Weighted clusters for the spin-1/2 ring-exchange model on the NiAs net, K = −0.2

Spins 1/2 sit on the infinite NiAs net (octahedral and trigonal-prismatic sites). Its 3D cell has four sites (A1, A2, B1, B2), and B1(1,0,0) is B1 shifted by (1,0,0) cells. Each cell's twelve bonds are equivalent, with J = 1: A1–B1, A1–B1(1,0,0), A1–B1(0,−1,0), A1–B2, A1–B2(−1,0,0), A1–B2(0,1,0), A2–B1, A2–B1(1,0,0), A2–B1(0,−1,0), A2–B2(0,0,−1), A2–B2(−1,0,−1), A2–B2(0,1,−1).
H = Σ J Sᵢ·Sⱼ + K Σ R counts each bond once, with K = −0.2 and ħ = 1. Each cell has a term R on the rings A1–B1(0,−1,0)–A2–B1, A1–B1(0,−1,0)–A2–B1(1,0,0), A1–B1–A2–B1(1,0,0), A1–B2(−1,0,0)–A2(0,0,1)–B2, A1–B2(−1,0,0)–A2(0,0,1)–B2(0,1,0) and A1–B2–A2(0,0,1)–B2(0,1,0). It is the cyclic permutation of the four spins plus its inverse. Bound the ground-state energy per site, e.

Bounds are rounded outwards (lower ones down, upper ones up). Gaps and percentages come from the printed numbers.

Let c be the mean of ⟨S·S⟩ over the bonds and r that of ⟨R⟩ over the rings. Then e = 3c − 0.3 r. One bond has S·S = −3/4, 1/4 at total spin 0, 1, with levels −0.75, 0.25. R lies between −2 and 2. Term by term, e ≥ −3 × 0.75 − (3/2) × 0.4 = −2.8500.

Any state bounds e from above. These repeat a unit along the given cell vectors, perhaps with commuting or disjoint gates on top, so that interval arithmetic can evaluate them on the infinite lattice.
optimized unit | repeated by | e ≤
four unentangled spins | (1,0,0) (0,1,0) (0,0,1) | −0.75 + 10⁻⁶
one 16-site cluster | (2,2,0) (1,0,1) (1,0,−1) | −0.8535
one 16-site cluster joined by four 4-site gates | (2,2,0) (1,0,1) (1,0,−1) | −0.9014

For Anderson's cluster bound, spread one cell's total couplings, 12 for c and −1.2 for r, over the matching terms in a cluster, to make an operator W. Averaged over its symmetry copies, ⟨W⟩ = 4e in the ground state, so e ≥ λ/4 for its lowest eigenvalue λ. The weights can be tuned, and other terms added with weights that cancel over equivalent places, since neither changes that average. These are six of 44 clusters tried with tuned weights, each the best trade-off of bound and simplicity in its size range, except IV, picked as a weaker contrast:
I, A1 with four of its six neighbours and one further site: A1, B1, B2, B1(1,0,0), B1(0,−1,0), A2
II, A1 with its six neighbours and one further site: A1, B1, B2, B1(1,0,0), B1(0,−1,0), A2, B2(−1,0,0), B2(0,1,0)
III, A1 with its six neighbours and two further sites: A1, B1, B2, B1(1,0,0), B1(0,−1,0), B2(−1,0,0), B2(0,1,0), A2, A2(0,0,1)
IV, a hexagon with four of its 19 neighbours and one further site: A1, B1, A1(−1,0,0), B1(−1,−1,0), A1(−1,−1,0), B1(0,−1,0), B2(−1,0,0), A2, A2(−1,0,0), A2(−1,−1,0), B2(−1,0,−1)
V, a square with seven of its 15 neighbours and two further sites: A1, B1, A2, B1(1,0,0), B1(0,−1,0), B2(0,1,0), B2(0,1,−1), A1(0,0,−1), A2(0,0,1), B2, B2(−1,0,0), B2(0,0,−1), B2(−1,0,−1)
VI, A1 with its six neighbours and eight further sites: A1, B1, B2, B1(1,0,0), B1(0,−1,0), B2(−1,0,0), B2(0,1,0), A2, A2(0,0,1), A1(1,0,0), A1(−1,0,0), A1(0,1,0), A1(0,−1,0), A1(1,1,0), A1(−1,−1,0)

The table has certified lower bounds on e, with the number of free weights in brackets. The gap is from a row's best bound to the best trial state's energy, relative to 0.8264, that state's depth below the infinite-temperature energy −0.075.
cluster | sites | bonds | equal weights | tuned weights | added pair terms | added four-site terms | gap | seconds
I | 6 | 7 | −1.3428 | −1.2516 (5) | −1.2516 (6) | −1.2516 (12) | 42% | <0.1
II | 8 | 9 | −1.2118 | −1.0892 (2) | −1.0892 (3) | −1.0871 (12) | 22% | 0.2
III | 9 | 12 | −1.2190 | −1.0672 (1) | none free | −1.0672 (2) | 20% | <0.1
IV | 11 | 18 | −1.3163 | −1.3032 (1) | none free | none free | 49% | 0.1
V | 13 | 18 | −1.1719 | −1.0646 (3) | −1.0633 (6) | −1.0630 (41) | 20% | 1
VI | 15 | 24 | −1.1473 | −1.0631 (2) | −1.0594 (3) | not run | 19% | 9
On VI, tuned weights close 34% of the gap from −1.1473 and added pair terms 1.5%. The 9 sites of III beat the 11 of IV by 0.236.

Number the sites of III from 1 to 9. Each row's terms share its weight evenly.
for | terms | equal weight | mean in a ground state of that W | tuned weight
c | 1–2, 1–3, 1–4, 1–5, 1–6, 1–7 | 6 | −0.314 | 12.66
c | 2–8, 3–9, 4–8, 5–8, 6–9, 7–9 | 6 | −0.417 | −0.66
r | 1–2–8–4, 1–3–9–7, 1–5–8–2, 1–5–8–4, 1–6–9–3, 1–6–9–7 | −1.2 | 0.411 | −1.2
Equal weights let c be −0.417 on 2–8 but −0.314 on the equivalent 1–2. Tuning gives these two terms the weights −0.11 and 2.1, and both means become −0.325 in a mixture of the tuned W's lowest states. For total Sᶻ = 1/2, 3/2, 5/2, 7/2, 9/2, W's lowest levels are −4.2693, −4.2693, −4.2693, −3.9381, 0.6000. With these rounded weights, interval Cholesky factorization proves W ≥ −4.2694, so e ≥ −1.0674. The table's −1.0672 comes from a separate certificate, with the weights tuned to seven decimals.

The best lower bound is the table's entry for VI with added pair terms, whose certificate isn't printed. So −1.0594 ≤ e ≤ −0.9014, which is 0.1514 to 0.3094 below the unentangled state's −0.75. Diagonalizing 20 sites with periods (1,2,0) (1,0,1) (1,−1,−1) gives an uncertified −1.0076.
uncertified mean | optimum of cluster VI | best trial state | difference × coefficient in e
c | −0.3224 | −0.2879 | 0.1035
r | 0.3076 | 0.1253 | 0.0547
The last column adds up to 0.1582, which differs from cluster VI's gap of 0.1580 owing to rounding.

Retuning cluster V, without added terms, at other values of K gives these bounds, beside its uncertified means:
K | e ≥ | c | r
−0.8 | −1.6856 | −0.10 | 1.16
−0.6 | −1.3602 | −0.17 | 0.93
−0.4 | −1.1785 | −0.30 | 0.45
0 | −0.9899 | −0.33 | 0.18
0.2 | −0.9608 | −0.32 | −0.002
0.6 | −1.3269 | −0.19 | −0.83
Used as a trial state at another K, the original ground state has energy e + (1.5 r)(K + 0.2), which can't be below that row's bound. Since e ≤ −0.9014, K = 0.2 gives r ≥ (−0.9608 + 0.9014)/0.6 ≥ −0.099 and K = −0.6 gives r ≤ (−1.3602 + 0.9014)/(−0.6) ≤ 0.765.